Enclosing the natural occupation numbers of disilane

Disilane, H₆Si₂, has the SMILES [SiH3][SiH3], whose order numbers its heavy atoms. The conformer taken has these (x, y, z) in Å and their images under x → −x and (y, z) → (−y, −z): Si1 (0, 0, −1.13), H on Si1 (1.20, 0.69, −1.65), H on Si1 (0, −1.39, −1.65). Ĥ is the Coulomb Hamiltonian of 10 electrons (24 more are frozen) in 9 orbitals: 2au² 6bu² 2bg² 6ag² 7ag² of Hartree–Fock (RHF) in cc-pVDZ, and the span of their 4 most occupied MP2 natural virtuals. Its rounded integrals define a finite-basis problem, not the continuum one. Energies are in mEh, with totals counted from E(RHF) = −581.336 Eh. The Fock levels are 2au −503 (59% on H), 6bu −502 (59% on H), 2bg −471 (68% on H), 6ag −470 (68% on H), 7ag −413, 7bu 247, 3au 248, 8ag 364 and 8bu 379. Percentages are uncertified weights of orbitals on atoms (all H together) and, below, of vectors in excitations i → a of the RHF determinant (only the largest are listed).

ψ is the lowest of 1374 ¹Ag states (in C₂h), and n₁ ≥ … ≥ n₉ are the eigenvalues of its spin-summed one-electron density matrix. Given sharp floors L under its energy and β under the next level, bound them from the energies E and occupations of trial states φ: configuration interaction with at most a given number of unpaired electrons, the seniority. Bounds are rounded outwards. Widths are taken from the printed bounds; other table entries, intermediate steps and diagnostics use unrounded values.

As an exception, sums of occupations come from their rounded bounds. The margin (±) from Weyl's inequality is rounded up.

The second ¹Ag level (62% 6bu → 7bu), rounded down, is β = 482. A verified Cholesky factorization of Ĥ − β plus a rank-one term proves that only ψ lies below it (this step needs the whole matrix, and is not timed below). A converged Temple bound gives L ≈ −23.889. By Eckart, the angle between φ and ψ has sin²θ ≤ (E − L)/(β − L). Half of any orbital's occupation is a probability, sin²α, and no measurement separates two states by more than their angle, so α moves by at most θ. By min–max this holds for each n_k.

Seniority 4 lies 0.071617 above L, so θ ≤ arcsin √(0.071617/505.889) ≈ 0.01190. Its n₆ = 0.0133 has α = 0.0817, so ψ's lies between 2 sin²(0.0817 − θ) and 2 sin²(0.0817 + θ), in [0.0097, 0.0175]. Its n₅ = 1.9827 has α = 1.4777, so ψ's lies between 2 sin²(1.4777 − θ) and 2 sin²(1.4777 + θ), in [1.9780, 1.9869]. Weyl's inequality with the trace distance gives only n₆ = 0.0133 ± 0.0238, which does not even prove it positive. The last column divides by the uncertified true n₆ = 0.0134.
φ | dimension | ms to find φ | E − L | θ ≤ | true θ (uncertified) | n₅ of φ | of ψ | n₆ of φ | of ψ | width/n₆
RHF | 1 | <0.1 | 23.9 | 0.220 | 0.15 | 2 | [1.905, 2] | 0 | [0, 0.095] | 7.1
seniority 0 | 126 | 0.8 | 12.1 | 0.156 | 0.11 | 1.9880 | [1.893, 2] | 0.0082 | [0, 0.095] | 7.1
seniority 2 | 371 | 7 | 11.1 | 0.149 | 0.10 | 1.9872 | [1.897, 2] | 0.0092 | [0, 0.093] | 6.9
seniority 4 | 1031 | 130 | 0.0716 | 0.0119 | 0.0064 | 1.9827 | [1.9780, 1.9869] | 0.0133 | [0.0097, 0.0175] | 0.58
seniority 6 | 1346 | 260 | 0.00401 | 0.00282 | 0.0014 | 1.9827 | [1.9815, 1.9837] | 0.0134 | [0.0125, 0.0144] | 0.14

With seniority 6's θ ≤ 0.00282:
occupation | φ's natural orbital | in φ | α | in ψ
n₁ | 100% 2bg | 1.9940 | 1.5159 | [1.9933, 1.9946]
n₂ | 100% 6ag | 1.9938 | 1.5150 | [1.9931, 1.9944]
n₃ | 100% 2au | 1.9936 | 1.5143 | [1.9929, 1.9943]
n₄ | 100% 6bu | 1.9934 | 1.5135 | [1.9927, 1.9941]
n₅ | 100% 7ag | 1.9827 | 1.4775 | [1.9815, 1.9837]
n₆ | 100% 7bu | 0.0134 | 0.0820 | [0.0125, 0.0144]
n₇ | 100% 3au | 0.0133 | 0.0816 | [0.0123, 0.0143]
n₈ | 100% 8ag | 0.0086 | 0.0657 | [0.0078, 0.0094]
n₉ | 100% 8bu | 0.0072 | 0.0601 | [0.0065, 0.0080]

The weak occupations, from n₆ on, add up to [0.0391, 0.0461], while 10 less the others gives [0.0389, 0.0465]. Provably none lies between 0.02 and 1.98, a common rule for choosing active orbitals. Lowering L by 0.1 would widen n₆ to [0.0091, 0.0185], by 1 to [0.002, 0.032] and by 10 to [0, 0.097].

Varying Si1–Si2 (moving its two sides rigidly), with new orbitals, seniority 6 gives:
Si1–Si2 | E − L | β − L | θ ≤ | n₅ of φ | of ψ | n₆ of φ | of ψ
2.00 Å | 0.00755 | 500 | 0.00389 | 1.9830 (7ag) | [1.9815, 1.9845] | 0.0158 (7bu) | [0.0144, 0.0172]
2.26 Å | 0.00401 | 506 | 0.00282 | 1.9827 (7ag) | [1.9815, 1.9837] | 0.0134 (7bu) | [0.0125, 0.0144]
2.60 Å | 0.000351 | 484 | 0.000852 | 1.9697 (7ag) | [1.96928, 1.97012] | 0.0197 (8bu) | [0.01933, 0.02001]